Five particles with anharmonic springs: the lowest level of each permutation symmetry

Five particles of equal mass move in the three-dimensional continuum at zero total momentum, with H = Σpᵢ²/2m + Σv(rᵢⱼ) over 10 pairs and v(r) = r² + 0.1 r⁴. Units are ħ = m = 1. Functions of their positions are sorted by Young diagrams, from the symmetric [5] to the antisymmetric [1,1,1,1,1]. Bound the bottom E of the spectrum for each diagram. Which orderings follow?

Bounds and ranges are rounded outwards (lower ends down, upper ends up). Gaps come from the printed numbers.

Pairs. At zero total momentum H is the sum over pairs of ap² + v with a = 2/5 (Hall–Post), so an even pair is above that operator's lowest even level, and an odd pair above its lowest odd one. These are at least 2.027 and 3.454. On average, even pairs outnumber odd ones by the diagram's content, Σ(column − row).
Stars. H is also half the sum, over each choice of a central particle, of the others moving independently around it in ap² + v with a = 1/4 (Lévy-Leblond). They must fill its levels as if each column of the diagram were one kind of fermion. Let Fₙ be the sum of the lowest n states; labels such as 1p count the levels within a partial wave. A column of length n then contributes [(5 − n)Fₙ + nFₙ₋₁]/2. The lowest states are at or above 1.583 (1s) and 2.688 (1p ×3).
diagram | content | even, odd pairs | pairs: E ≥
[5] | 10 | 10, 0 | 20.27
[4,1] | 5 | 7.5, 2.5 | 23.83
[3,2] | 2 | 6, 4 | 25.97
[3,1,1] | 0 | 5, 5 | 27.40
[2,2,1] | −2 | 4, 6 | 28.83
[2,1,1,1] | −5 | 2.5, 7.5 | 30.97
[1,1,1,1,1] | −10 | 0, 10 | 34.54
Stars beat pairs for none of these; for [1,1,1,1,1] they give 2.5 F₄ ≥ 24.11.

Upper bounds come from one determinant for each column, a product that has exactly that symmetry because the columns fill nested sets of oscillator orbitals, the lowest being exp(−r²/2s), filled in the order x, y, z, xx, xy, xz, yy, …. With Q quanta, their internal kinetic energy is (Q + 6)/2s, and their potential energy is a sum of Talmi integrals Iₖ, the means of v in the densities r²ᵏ exp(−r²/2s). As v is convex in r², any tangent α + λr² lies below it, and that solvable problem bounds E from the same side (envelope theory). The gap to the best lower bound is relative to the trial state's kinetic energy.
diagram | Q | ⟨V⟩ | s | E ≤ | envelope: E ≥ | gap
[5] | 0 | 10I₀ | 0.28 | 20.30 | 19.80 | 0.28%
[4,1] | 1 | (15/2)I₀ + (5/2)I₁ | 0.276 | 23.87 | 23.24 | 0.32%
[3,2] | 2 | (23/4)I₀ + (7/2)I₁ + (3/4)I₂ | 0.272 | 27.48 | 26.73 | 5.1%
[3,1,1] | 2 | 5I₀ + 5I₁ | 0.273 | 27.44 | 26.73 | 0.27%
[2,2,1] | 3 | (7/2)I₀ + (11/2)I₁ + I₂ | 0.27 | 31.07 | 30.25 | 4.9%
[2,1,1,1] | 3 | (5/2)I₀ + (15/2)I₁ | 0.271 | 31.01 | 30.25 | 0.24%
[1,1,1,1,1] | 5 | (81/8)I₁ − (11/4)I₂ + (21/8)I₃ | 0.265 | 38.43 | 37.41 | 4.9%

What follows. The bounds order 19 of the 21 pairs of diagrams, through chains of these steps: [5] is below [4,1]; [4,1] is below [3,2] and [3,1,1]; [3,2] and [3,1,1] are below [2,2,1] and [2,1,1,1]; [2,2,1] and [2,1,1,1] are below [1,1,1,1,1]. The step from [5] to [4,1] costs between 3.530 and 3.600.